Chiral 6-state clock chain, with J₁, J₂ and D₁

An infinite chain has angles φ that are multiples of 60°. The energy is the sum over i of w = J₁·2cos(φᵢ − φᵢ₋₁) + J₂·2cos(φᵢ − φᵢ₋₂) + D₁·2cos(φᵢ − φᵢ₋₁ − 60°). Bound the least energy per site, E₀, over all sequences, for (J₁, J₂, D₁) = (4, −3, −7), (−4, 1, −1) and (−4, −1, −8).

Only the turns φᵢ − φᵢ₋₁ matter. Write each as a digit, in units of 60°. A sequence is a walk v → v′ on 6 states, the last symbol, and w(x) is the cost of appending x. For any function u, u(v′) − u(v) telescopes, so E₀ ≥ min [w + u(v′) − u(v)] over all steps. Any cycle's mean cost is an upper bound, and the best u reaches the minimum mean cycle.

For (4, −3, −7), no step is cheaper than appending 2 to 4, so E₀ ≥ −4 − 6 − 7 = −17. Howard's policy iteration chooses one step p from each state, at first the cheapest. It keeps the best cycle, reroutes the states that miss it, and solves u(v) = w − (cycle mean) + u(v′) along p. The next round takes the steps of least w + u(v′). The table gives each round's p, after rerouting, and its u.

v | w(0) | w(1) | w(2) | w(3) | w(4) | w(5) | p₁ | u₁ | p₂ | u₂
0 | −5 | −13 | −8 | 5 | 13 | 8 | 2 | 0 | 1 | 0
1 | −2 | −7 | −5 | 2 | 7 | 5 | 2 | 3 | 2 | 4
2 | 4 | −4 | −8 | −4 | 4 | 8 | 2 | 0 | 3 | 0
3 | 7 | −7 | −14 | −7 | 7 | 14 | 2 | −6 | 2 | −5
4 | 4 | −13 | −17 | −4 | 13 | 17 | 2 | −9 | 2 | −8
5 | −2 | −16 | −14 | 2 | 16 | 14 | 2 | −6 | 2 | −5

Gaps are relative to the full range of the energy per site, from the minimum to the maximum mean cycle, 51/2.
Round 1: repeating (2) gives E₀ ≤ −8. A worst step, 0 → 1, gives E₀ ≥ −13 + 3 = −10, a gap of 7.8%.
Round 2: repeating (32) gives E₀ ≤ −9. Take u = u₂. Then no excess Δ = w + u(v′) − u(v) + 9 is negative:

v | u | Δ(0) | Δ(1) | Δ(2) | Δ(3) | Δ(4) | Δ(5)
0 | 0 | 4 | 0 | 1 | 9 | 14 | 12
1 | 4 | 3 | 2 | 0 | 2 | 4 | 5
2 | 0 | 13 | 9 | 1 | 0 | 5 | 12
3 | −5 | 21 | 11 | 0 | 2 | 13 | 23
4 | −8 | 21 | 8 | 0 | 8 | 22 | 29
5 | −5 | 12 | 2 | 0 | 11 | 22 | 23

Δ vanishes along 3 → 2 → 3, which repeats (23), so E₀ = (2J₂ − 3J₁)/2 = −9. No other cycle ties. A cheapest fault, …(23) 223 (23)…, pays 1 on 2 → 2. Now vary D₁ alone. As E₀ is concave, certificates at the crossings and limits (not shown) prove the whole table.

a ground state | E₀ | range
(1) | 7 + 2D₁ | D₁ ≤ −8
(23) | −9 | −8 ≤ D₁ ≤ −5
(3) | −14 − D₁ | −5 ≤ D₁ ≤ 10
(34) | (−18 − 3D₁)/2 | 10 ≤ D₁ ≤ 16
(4) | −1 − 2D₁ | D₁ ≥ 16

For (−4, 1, −1), no step is cheaper than appending 0 to 3, so E₀ ≥ −8 − 2 − 1 = −11.

v | w(0) | w(1) | w(2) | w(3) | w(4) | w(5) | p₁ | u₁
0 | −7 | −5 | 2 | 7 | 5 | −2 | 0 | 0
1 | −8 | −7 | 1 | 8 | 7 | −1 | 0 | −1
2 | −10 | −8 | 2 | 10 | 8 | −2 | 0 | −3
3 | −11 | −7 | 4 | 11 | 7 | −4 | 0 | −4
4 | −10 | −5 | 5 | 10 | 5 | −5 | 0 | −3
5 | −8 | −4 | 4 | 8 | 4 | −4 | 0 | −1

Round 1: repeating (0) gives E₀ ≤ −7. Take u = u₁. Then no excess Δ = w + u(v′) − u(v) + 7 is negative:

v | u | Δ(0) | Δ(1) | Δ(2) | Δ(3) | Δ(4) | Δ(5)
0 | 0 | 0 | 1 | 6 | 10 | 9 | 4
1 | −1 | 0 | 0 | 6 | 12 | 12 | 6
2 | −3 | 0 | 1 | 9 | 16 | 15 | 7
3 | −4 | 0 | 3 | 12 | 18 | 15 | 6
4 | −3 | 0 | 4 | 12 | 16 | 12 | 4
5 | −1 | 0 | 3 | 9 | 12 | 9 | 3

Δ vanishes along 0 → 0, which repeats (0), so E₀ = 2J₁ + 2J₂ + D₁ = −7. The only other such cycle, (1), shares no state with it, so there is no residual entropy. Now vary D₁ alone.

a ground state | E₀ | range
(1) | 2D₁ − 5 | D₁ ≤ −1
(0) | D₁ − 6 | −1 ≤ D₁ ≤ 1/2
(5) | −5 − D₁ | 1/2 ≤ D₁ ≤ 6
(45) | (−4 − 3D₁)/2 | 6 ≤ D₁ ≤ 10
(4) | 3 − 2D₁ | D₁ ≥ 10

For (−4, −1, −8), no step is cheaper than appending 1 to 5, so E₀ ≥ −4 − 2 − 16 = −22.

v | w(0) | w(1) | w(2) | w(3) | w(4) | w(5) | p₁ | u₁
0 | −18 | −21 | −3 | 18 | 21 | 3 | 1 | −2
1 | −17 | −19 | −2 | 17 | 19 | 2 | 1 | 0
2 | −15 | −18 | −3 | 15 | 18 | 3 | 1 | 1
3 | −14 | −19 | −5 | 14 | 19 | 5 | 1 | 0
4 | −15 | −21 | −6 | 15 | 21 | 6 | 1 | −2
5 | −17 | −22 | −5 | 17 | 22 | 5 | 1 | −3

Round 1: repeating (1) gives E₀ ≤ −19. Take u = u₁. Then no excess Δ = w + u(v′) − u(v) + 19 is negative:

v | u | Δ(0) | Δ(1) | Δ(2) | Δ(3) | Δ(4) | Δ(5)
0 | −2 | 1 | 0 | 19 | 39 | 40 | 21
1 | 0 | 0 | 0 | 18 | 36 | 36 | 18
2 | 1 | 1 | 0 | 16 | 33 | 34 | 18
3 | 0 | 3 | 0 | 15 | 33 | 36 | 21
4 | −2 | 4 | 0 | 16 | 36 | 40 | 24
5 | −3 | 3 | 0 | 18 | 39 | 42 | 24

Δ vanishes along 1 → 1, which repeats (1), so E₀ = J₁ − J₂ + 2D₁ = −19. Other cycles, such as (01), have no excess either. In all, 3 steps on 2 states lie on such cycles. The largest eigenvalue of their adjacency matrix is the root 1.6180 of x² − x − 1, whose logarithm, 0.481, is the residual entropy per site. Now vary D₁ alone.

a ground state | E₀ | range
(1) | 2D₁ − 3 | D₁ ≤ −8
(01) | (3D₁ − 14)/2 | −8 ≤ D₁ ≤ −6
(0) | D₁ − 10 | −6 ≤ D₁ ≤ 3
(05) | −7 | 3 ≤ D₁ ≤ 4
(5) | −3 − D₁ | 4 ≤ D₁ ≤ 8
(4) | 5 − 2D₁ | D₁ ≥ 8